The best shape of cluster for the mass-imbalanced Hubbard model on the diamond lattice at n = 1

Spin-½ electrons move on an infinite three-dimensional lattice with sites A and B in each cell. Each cell's bonds, with the far end's cell offset in brackets, are A–B, B–A(1,0,0), B–A(0,1,0), B–A(0,0,1). Each site has four bonds.

  H = Σ_bonds [−t↑ T↑_ij − t↓ T↓_ij] + Σ_sites (U/2) q_i²,

with T↑_ij = c†_i↑ c_j↑ + h.c., T↓_ij = c†_i↓ c_j↓ + h.c. and q_i = n_i − 1. Here t↑ = 1, t↓ = 0.4 and U = 3. There is n = 1 electron per site, with any magnetization, and e is the ground-state energy per site.

Which of these clusters of six sites gives the highest lower bound on e? Sites are named by position, so B100 is site B of cell (1,0,0).
  (a) A001 B001 B010 A011 B100 A110
  (b) A010 B010 A011 A100 B100 A110
  (c) A011 B011 A012 B101 B110 A111
  (d) A000 B000 A001 B001 A010 A100
  (e) A001 B001 B010 A011 B100 A101
  (f) B000 A001 B001 A010 B010 A011

Bounds are rounded outwards (lower ones down, upper ones up), and a tiny safety margin can shift even round values. Gaps come from the printed numbers.

Averaging a ground state over the lattice's symmetries keeps its energy and gives equivalent terms equal means. All sites are equivalent. So if a cluster operator h has the same total coefficient, for each type of term, as one cell of H − μ Σ q_i, then 2e = ⟨h⟩, which is at least the lowest level λ of h over all sectors of particle number and Sᶻ. Each bound has its own best μ, and a cluster's means refer to a mixture of the lowest states of h with the right density. A cell has four bonds, so with the sites numbered as listed, equal weights are:
cluster | bonds | shape | weight of a bond | of a site
(a) | 12 24 34 36 56 | path | 4/5 | 1/3
(b) | 12 23 26 45 56 | tree | 4/5 | 1/3
(c) | 12 23 26 46 56 | tree | 4/5 | 1/3
(d) | 12 23 25 26 34 | tree | 4/5 | 1/3
(e) | 12 24 26 34 56 | tree | 4/5 | 1/3
(f) | 12 14 23 36 45 56 | 6-ring | 2/3 | 1/3

Upper bounds come from trial states. Uncorrelated sites, filled at random so as to minimize just the on-site terms, have energy 0. A Hartree–Fock state (local spins up to 0.34, hardly any net spin, densities that differ by up to 0.19 on equivalent sites) gives e ≤ −0.5938. Separate rods holding 3/4 of the bonds, in matrix-product states of bond dimension 50, give e ≤ −0.4805. A gap is the distance from a lower bound to −0.5938, relative to the energy 0.5938 gained over the uncorrelated sites.

Each bound is at its best μ. N lists the particle numbers in one optimal mixture, with uncertified probabilities.
cluster | equal weights | optimized weights | gap | N | seconds
(a) | −1.3331 | −1.2280 | 107% | 6 | 0.9
(b) | −1.2008 | −1.0302 | 73% | 5 (0.074), 6 (0.852), 7 (0.074) | 1
(c) | −1.1700 | −1.0091 | 70% | 6 | 0.8
(d) | −1.1432 | −0.8383 | 41% | 4 (0.017), 5 (0.085), 6 (0.787), 7 (0.085), 8 (0.018), others (0.008) | 2
(e) | −1.3158 | −1.0285 | 73% | 5 (0.154), 6 (0.691), 7 (0.155) | 1
(f) | −1.2273 | −1.2273 | 107% | 6 | 0.5

Cluster (d) is best either way. More bonds do not settle it: (f) has 6, against 5 in (d). Reweighting helps (d) most, by 0.3049.

The weights of (a), at μ = 0, round to
  h = −0.27(T↓_12 + T↓_56)/2 − 0.8(T↓_24 + T↓_36)/2 − 0.53 T↓_34 − 0.66(T↑_12 + T↑_56)/2 − 2(T↑_24 + T↑_36)/2 − 1.34 T↑_34 + 0.09(q_1² + q_5²)/2 + 0.99(q_2² + q_6²)/2 + 1.92(q_3² + q_4²)/2.
With 0, 1, 2, … electrons the lowest levels are about 3.00, 0.25, −0.97, −1.87, −2.26, −2.40, −2.456, −2.40, −2.26, −1.87, −0.97, 0.25, 3.00. The proved minimum gives e ≥ −2.4560/2 = −1.2280.

The weights of (c), at μ = 0, round to
  h = −1.06(T↓_12 + T↓_23 + T↓_46 + T↓_56)/4 − 0.54 T↓_26 − 2.62(T↑_12 + T↑_23 + T↑_46 + T↑_56)/4 − 1.38 T↑_26 + 0.11(q_1² + q_3² + q_4² + q_5²)/4 + 2.89(q_2² + q_6²)/2.
The levels are about 3.00, −0.10, −1.33, −1.80, −1.989, −2.004, −2.018, −2.004, −1.989, −1.80, −1.33, −0.10, 3.00. The proved minimum gives e ≥ −2.0182/2 = −1.0091.

For (d), at μ = 0, h is the sum over rows of the coefficient times the average of the operators.
operators | equal share | mean at equal shares (uncertified) | optimized coefficient, rounded
T↑_ij, total −4:
  T↑_12, T↑_25, T↑_26 | 3/5 | 0.52 | −3
  T↑_23 | 1/5 | 0.34 | −1
  T↑_34 | 1/5 | 0.86 | 0
T↓_ij, total −1.6:
  T↓_12, T↓_25, T↓_26 | 3/5 | 0.50 | −1.2
  T↓_23 | 1/5 | 0.33 | −0.4
  T↓_34 | 1/5 | 0.86 | 0
q_i², total 3:
  q_1², q_5², q_6² | 1/2 | 0.18 | 0
  q_2² | 1/6 | 0.40 | 3
  q_3² | 1/6 | 0.33 | 0
  q_4² | 1/6 | 0.30 | 0
The levels are about 3.00, −1.00, −1.676, −1.676, −1.676, −1.676, −1.676, −1.676, −1.676, −1.676, −1.676, −1.00, 3.00. The proved minimum gives e ≥ −1.6765/2 ≥ −0.8383. Equal weights let ⟨T↓_34⟩ exceed ⟨T↓_23⟩ by 0.53, and the optimum brings both to about 0.44. Site 4 ends up unused.

The gap 0.2445 of (d) splits among the terms of H by the difference of their uncertified means:
term | coefficient per site | mean in the bound | in the best trial state | part of the gap
T↑_ij | −2 | 0.4407 | 0.3803 | 0.1208
T↓_ij | −0.8 | 0.4407 | 0.3031 | 0.1101
q_i² | 1.5 | 0.2639 | 0.2728 | 0.0134
These approximate parts add up to 0.2443.

Two shapes can share H, each adding its own λ. Pairing (d) with (a), (b), (c), (e) or (f) gains nothing at this precision.

Result: −0.8383 ≤ e ≤ −0.5938, a gap of 41%. The lower bound comes from cluster (d), as worked above.

With U set to zero, the optimized bounds become (a) −1.8667, (b) −1.6166, (c) −1.6166, (d) −1.4001, (e) −1.6166 and (f) −1.8667, so the lead is unchanged.